Two-electron density-matrix bounds for quartet KGe at 4.5 Å, (5e, 8o)

The bond is stretched from 3.09 to 4.5 Å. H is the Coulomb Hamiltonian of 5 electrons in the 8 natural orbitals of a ⁴A₂ CASSCF/def2-SVP solution, with 23 inner orbitals (12 a₁, 1 a₂, 5 b₁, 5 b₂) kept full. This finite model is defined by its integrals in double precision, and its lower bounds say nothing about the continuum.

Orbitals (C2v labels; main atomic weights; outer means beyond the valence shells):
1 (a₁): Ge 4sσ
2 (a₁): σ; Ge 4p 60%, K 4s 33%
3 (b₁), 4 (b₂): Ge 4pπ
5 (a₁): σ*; Ge 4p 30%, K 4s 28%, non-valence 35%
6 (a₁): outer Ge dδ
7 (b₁), 8 (b₂): outer Ge dπ

The determinant Φ with occupations |21110000⟩ and unpaired spins up lies at −2674.1458 hartree. E is H's lowest quartet eigenvalue, in millihartree (mEh) from there, and −E will be called the correlation energy. How closely does each positivity condition bound E, and what does it forbid?

Energy bounds are rounded outwards (lower ones down, upper ones up). The gaps and percentages that follow come from the printed numbers, and are rounded down where marked ≥.

⟨H⟩ is linear in the one- and two-electron density matrices (the moments), so its minimum under conditions that every state obeys is a lower bound, here certified in interval arithmetic. The minimizing moments are called the optimum. With annihilators a, occupations n = a†a and their total N, ⟨B†B⟩ ≥ 0 for any linear combination B of monomials aa (D), a†a† (Q) or a†a (G). For aaa (T1) or a†aa (T2), the three-electron terms cancel in ⟨B†B + BB†⟩ ≥ 0. With S_z = S = 3/2, the sum rules are ⟨X(N↑ − 4)⟩ = ⟨X(N↓ − 1)⟩ = ⟨XS₊⟩ = 0 for X = 1 or a†a. They fix 6 ↑↑, 4 ↑↓ and 0 ↓↓ electron pairs, and 6, 28 and 21 hole pairs. The 876 distinct moments fill blocks of these sizes.
operators | A₁ | A₂ | B₁ | B₂
D, Q, ΔS_z = 0 | 24 | 8 | 16 | 16
D, Q, ΔS_z = ±1 | 8 | 4 | 8 | 8
G, ΔS_z = 0 | 48 | 16 | 32 | 32
G, ΔS_z = ±1 | 24 | 8 | 16 | 16
T1, ΔS_z = ±1/2 | 64 | 48 | 56 | 56
T1, ΔS_z = ±3/2 | 12 | 16 | 14 | 14
T2, ΔS_z = ±1/2 | 224 | 144 | 184 | 184
T2, ΔS_z = ±3/2 | 64 | 48 | 56 | 56

H couples Φ by V = 78 mEh to a function with occupations |11110100⟩ that lies Δ = 796 above it, so those two alone reach about Δ/2 − √(V² + Δ²/4) = −7.6. Full CI (144 ⁴A₂ functions) gives a state Ψ with the leading weights |21110000⟩ 0.963, |11110100⟩ 0.0080, |11111000⟩ 0.0058, |12010010⟩ 0.0024, |12100001⟩ 0.0024, |01112000⟩ 0.0024 and occupations 1.960, 0.998, 0.996, 0.996, 0.020, 0.010, 0.010, 0.010. Ψ proves E ≤ −34.0272 and is numerically exact, so a lower bound's gap to that is its own slack. Among cheaper upper bounds, CISD (59 functions) gives −33.61, CISDT (116 functions) gives −33.967 and CISDTQ (142 functions) gives −34.0272, with excitations counted by orbital occupations.

In the ladder, Pauli caps each spin orbital at one electron. An eigenvalue is the least value of a condition's mean square over B with coefficients of norm 1, and the last column has those below −10⁻⁵ of the next two conditions, at each optimum.
conditions | E ≥ | gap | gap over −E | seconds | eigenvalues
D | −631 | 596.9728 | 1754% | 0.2 | Q −0.97, G −2.3
D+Pauli | −280 | 245.9728 | 723% | 0.2 | Q −0.73, G −1.5
DQ | −88.9 | 54.8728 | 161% | 0.3 | G −0.19, T1 −0.10
DG | −35.634 | 1.6068 | 4.7% | 0.4 | Q −0.00039, T1 −0.0027
DQG | −35.630 | 1.6028 | 4.7% | 0.5 | T1 −0.0027, T2 −0.0044
DQG+T1 | −34.482 | 0.4548 | 1.3% | 0.9 | T2 −0.00051
DQG+T2 | −34.0318 | 0.0046 | 0.014% | 5.9 | –
DQG+T1+T2 | −34.0318 | 0.0046 | 0.014% | 6.8 | –

D alone lets orbital 1 [Ge 4sσ] hold 2.42 electrons, and Pauli closes 59% of the D gap.

The D+Pauli optimum violates Q, for example on orbitals 3, 4 [Ge 4pπ]. For B = a†₃↑a†₄↑, B†B = (1−n₃↑)(1−n₄↑) = 1 − n₃↑ − n₄↑ + n₃↑n₄↑ has the mean 0.001 in Ψ, but −0.725 in that optimum. In all, Q closes 78% of the D+Pauli gap. Imposing this inequality alone gives E ≥ −276, or 2.1% of the gain from Q. All of Q on these 2 orbitals gives E ≥ −276, or 2.1% of that gain.

The DQ optimum violates G, for example on orbitals 1 [Ge 4sσ], 3 [Ge 4pπ] and 6 [outer Ge dδ]. Take B₁ = a†₆↑a₁↓ and B₂ = a†₃↑a₃↓.
rounded mean of | Ψ | DQ
B₁†B₁ = n₁↓(1−n₆↑) = n₁↓ − n₁↓n₆↑ | 0.966 | 0.935
B₂†B₂ = (1−n₃↑)n₃↓ = n₃↓ − n₃↑n₃↓ | 0.005 | −0.003
B₁†B₂ = a†₁↓a₆↑a†₃↑a₃↓ = −a†₁↓a†₃↑a₆↑a₃↓ | −0.062 | −0.111
The last column's −0.003 for B₂ is already impossible, and the cross term makes it worse. For B = B₁ + 6B₂, ⟨B†B⟩ = 0.935 − 36×0.003 − 12×0.111 = −0.505, against 0.402 in Ψ. In all, G closes 97% of the DQ gap. Imposing this 2×2 block alone gives E ≥ −88.5, or 0.8% of the gain from G. All of G on these 3 orbitals gives E ≥ −86.3, or 4.9% of that gain.

The DG optimum violates Q, for example on orbitals 1 [Ge 4sσ], 2 [σ], 3, 4 [Ge 4pπ], 5 [σ*] and 7, 8 [outer Ge dπ]. Take B₁ = a†₂↑a†₅↑, B₂ = a†₃↑a†₇↑, B₃ = a†₄↑a†₈↑ and B₄ = a†₁↑a†₂↑.
rounded mean of | Ψ | DG
B₁†B₁ = (1−n₂↑)(1−n₅↑) = 1 − n₂↑ − n₅↑ + n₂↑n₅↑ | 0.00520 | 0.00528
B₂†B₂ = (1−n₃↑)(1−n₇↑) = 1 − n₃↑ − n₇↑ + n₃↑n₇↑ | 0.00559 | 0.00397
B₃†B₃ = (1−n₄↑)(1−n₈↑) = 1 − n₄↑ − n₈↑ + n₄↑n₈↑ | 0.00559 | 0.00397
B₄†B₄ = (1−n₁↑)(1−n₂↑) = 1 − n₁↑ − n₂↑ + n₁↑n₂↑ | 0.00002 | 0.00054
B₁†B₂ = a₅↑a₂↑a†₃↑a†₇↑ = a†₃↑a†₇↑a₅↑a₂↑ | −0.00159 | −0.00154
B₁†B₃ = a₅↑a₂↑a†₄↑a†₈↑ = a†₄↑a†₈↑a₅↑a₂↑ | −0.00159 | −0.00154
B₁†B₄ = (1 − n₂↑)a†₁↑a₅↑ | −0.00022 | −0.00061
B₂†B₃ = a₇↑a₃↑a†₄↑a†₈↑ = a†₄↑a†₈↑a₇↑a₃↑ | 0.00000 | −0.00090
B₂†B₄ = a₇↑a₃↑a†₁↑a†₂↑ = a†₁↑a†₂↑a₇↑a₃↑ | 0.00007 | −0.00066
B₃†B₄ = a₈↑a₄↑a†₁↑a†₂↑ = a†₁↑a†₂↑a₈↑a₄↑ | 0.00007 | −0.00066
For B = B₁ + B₂ + B₃ + 3B₄, the last column gives ⟨B†B⟩ = 0.00528 + 0.00397 + 0.00397 + 9×0.00054 − 2×0.00154 − 2×0.00154 − 6×0.00061 − 2×0.00090 − 6×0.00066 − 6×0.00066 = −0.00146, against 0.00972 in Ψ. In all, Q closes 0.2% of the DG gap. Imposing this 4×4 block alone gains next to nothing. All of Q on these 7 orbitals gives E ≥ −35.630, or 100% of the gain from Q.

The DQG optimum violates T1, for example on orbitals 3, 4 [Ge 4pπ] and 6 [outer Ge dδ]. For B = a₆↑a₄↑a₃↑ (braces are anticommutators), {B†, B} = n₃↑n₄↑n₆↑ + (1−n₃↑)(1−n₄↑)(1−n₆↑) = 1 − n₃↑ − n₄↑ − n₆↑ + n₃↑n₄↑ + n₃↑n₆↑ + n₄↑n₆↑ has the mean 0.0012 in Ψ, but −0.0012 in that optimum. In all, T1 closes 72% of the DQG gap. Imposing this inequality alone gives E ≥ −35.584, or 4.0% of the gain from T1. All of T1 on these 3 orbitals gives E ≥ −35.584, or 4.0% of that gain.

The DQG optimum violates T2, for example on orbitals 3, 4 [Ge 4pπ] and 6 [outer Ge dδ]. For B = a†₃↓a₆↑a₄↑, {B†, B} = (1−n₃↓)n₄↑n₆↑ + n₃↓(1−n₄↑)(1−n₆↑) = n₃↓ − n₃↓n₄↑ − n₃↓n₆↑ + n₄↑n₆↑ has the mean 0.0009 in Ψ, but −0.0014 in that optimum. In all, T2 closes 99.7% of the DQG gap. Imposing this inequality alone gives E ≥ −35.583, or 2.9% of the gain from T2. All of T2 on these 3 orbitals gives E ≥ −35.540, or 5.6% of that gain.

The DQG+T1 optimum violates T2, for example on orbitals 1 [Ge 4sσ], 2 [σ], 3 [Ge 4pπ], 5 [σ*], 6 [outer Ge dδ] and 7 [outer Ge dπ]. Take B₁ = a†₃↓a₃↑a₁↑, B₂ = a†₃↓a₃↑a₂↑, B₃ = a†₃↓a₇↑a₅↑ and B₄ = a†₃↓a₇↑a₆↑.
rounded mean of | Ψ | DQG+T1
{B₁†, B₁} = n₁↑n₃↑(1−n₃↓) + (1−n₁↑)(1−n₃↑)n₃↓ = n₃↓ + n₁↑n₃↑ − n₁↑n₃↓ − n₃↑n₃↓ | 0.979788 | 0.978963
{B₂†, B₂} = n₂↑n₃↑(1−n₃↓) + (1−n₂↑)(1−n₃↑)n₃↓ | 0.978398 | 0.977621
{B₃†, B₃} = (1−n₃↓)n₅↑n₇↑ + n₃↓(1−n₅↑)(1−n₇↑) | 0.005570 | 0.005634
{B₄†, B₄} = (1−n₃↓)n₆↑n₇↑ + n₃↓(1−n₆↑)(1−n₇↑) | 0.001557 | 0.001663
{B₁†, B₂} = [n₃↑(1−n₃↓) − (1−n₃↑)n₃↓]a†₁↑a₂↑ = (n₃↑ − n₃↓)a†₁↑a₂↑ | −0.005306 | −0.005259
{B₁†, B₃} = [(1−n₃↓) + n₃↓]a†₁↑a†₃↑a₇↑a₅↑ = a†₁↑a†₃↑a₇↑a₅↑ | 0.014511 | 0.015710
{B₁†, B₄} = [(1−n₃↓) + n₃↓]a†₁↑a†₃↑a₇↑a₆↑ = a†₁↑a†₃↑a₇↑a₆↑ | 0.003665 | 0.003273
{B₂†, B₃} = [(1−n₃↓) + n₃↓]a†₂↑a†₃↑a₇↑a₅↑ = a†₂↑a†₃↑a₇↑a₅↑ | 0.035370 | 0.037296
{B₂†, B₄} = [(1−n₃↓) + n₃↓]a†₂↑a†₃↑a₇↑a₆↑ = a†₂↑a†₃↑a₇↑a₆↑ | 0.016254 | 0.017416
{B₃†, B₄} = [(1−n₃↓)n₇↑ − n₃↓(1−n₇↑)]a†₅↑a₆↑ = −(n₃↓ − n₇↑)a†₅↑a₆↑ | −0.001594 | −0.001633
For B = B₁ + 3B₂ − 40B₃ − 68B₄, the last column gives ⟨B†B + BB†⟩ = 0.978963 + 9×0.977621 + 1600×0.005634 + 4624×0.001663 − 6×0.005259 − 80×0.015710 − 136×0.003273 − 240×0.037296 − 408×0.017416 − 5440×0.001633 = −0.192106, against 0.413990 in Ψ. In all, T2 closes 99% of the DQG+T1 gap. Imposing this 4×4 block alone gains next to nothing. All of T2 on these 6 orbitals gives E ≥ −34.421, or 14% of the gain from T2.

The optima's moments, here and above, are uncertified. In this selection, n with no arrow counts both spins, and S is an orbital's spin.
rounded mean of | Ψ | DQG+T1+T2 | DQG+T1 | DQG | DQ
n₁ | 1.960 | 1.960 | 1.959 | 1.956 | 1.916
n₂ | 0.998 | 0.998 | 0.998 | 0.998 | 0.983
n₃, n₄ | 0.996 | 0.996 | 0.996 | 0.997 | 0.964
n₅ | 0.020 | 0.020 | 0.021 | 0.021 | 0.062
n₆ | 0.010 | 0.010 | 0.010 | 0.010 | 0.031
n₇, n₈ | 0.010 | 0.010 | 0.010 | 0.011 | 0.039
a†₅↑a†₅↓a₁↓a₁↑ | −0.048 | −0.048 | −0.049 | −0.051 | −0.102
a†₆↑a†₆↓a₁↓a₁↑ | −0.024 | −0.024 | −0.024 | −0.025 | −0.037
a†₇↑a†₇↓a₁↓a₁↑ | −0.023 | −0.023 | −0.023 | −0.027 | −0.043
S₂·S₃ | 0.239 | 0.239 | 0.239 | 0.239 | 0.235
S₃·S₄ | 0.238 | 0.238 | 0.237 | 0.238 | 0.233

So −34.0318 ≤ E ≤ −34.0272. CISD provably holds at least 33.61/35.630 ≥ 94.3% of the correlation energy by DQG, and 33.61/34.0318 ≥ 98.7% by DQG+T1+T2.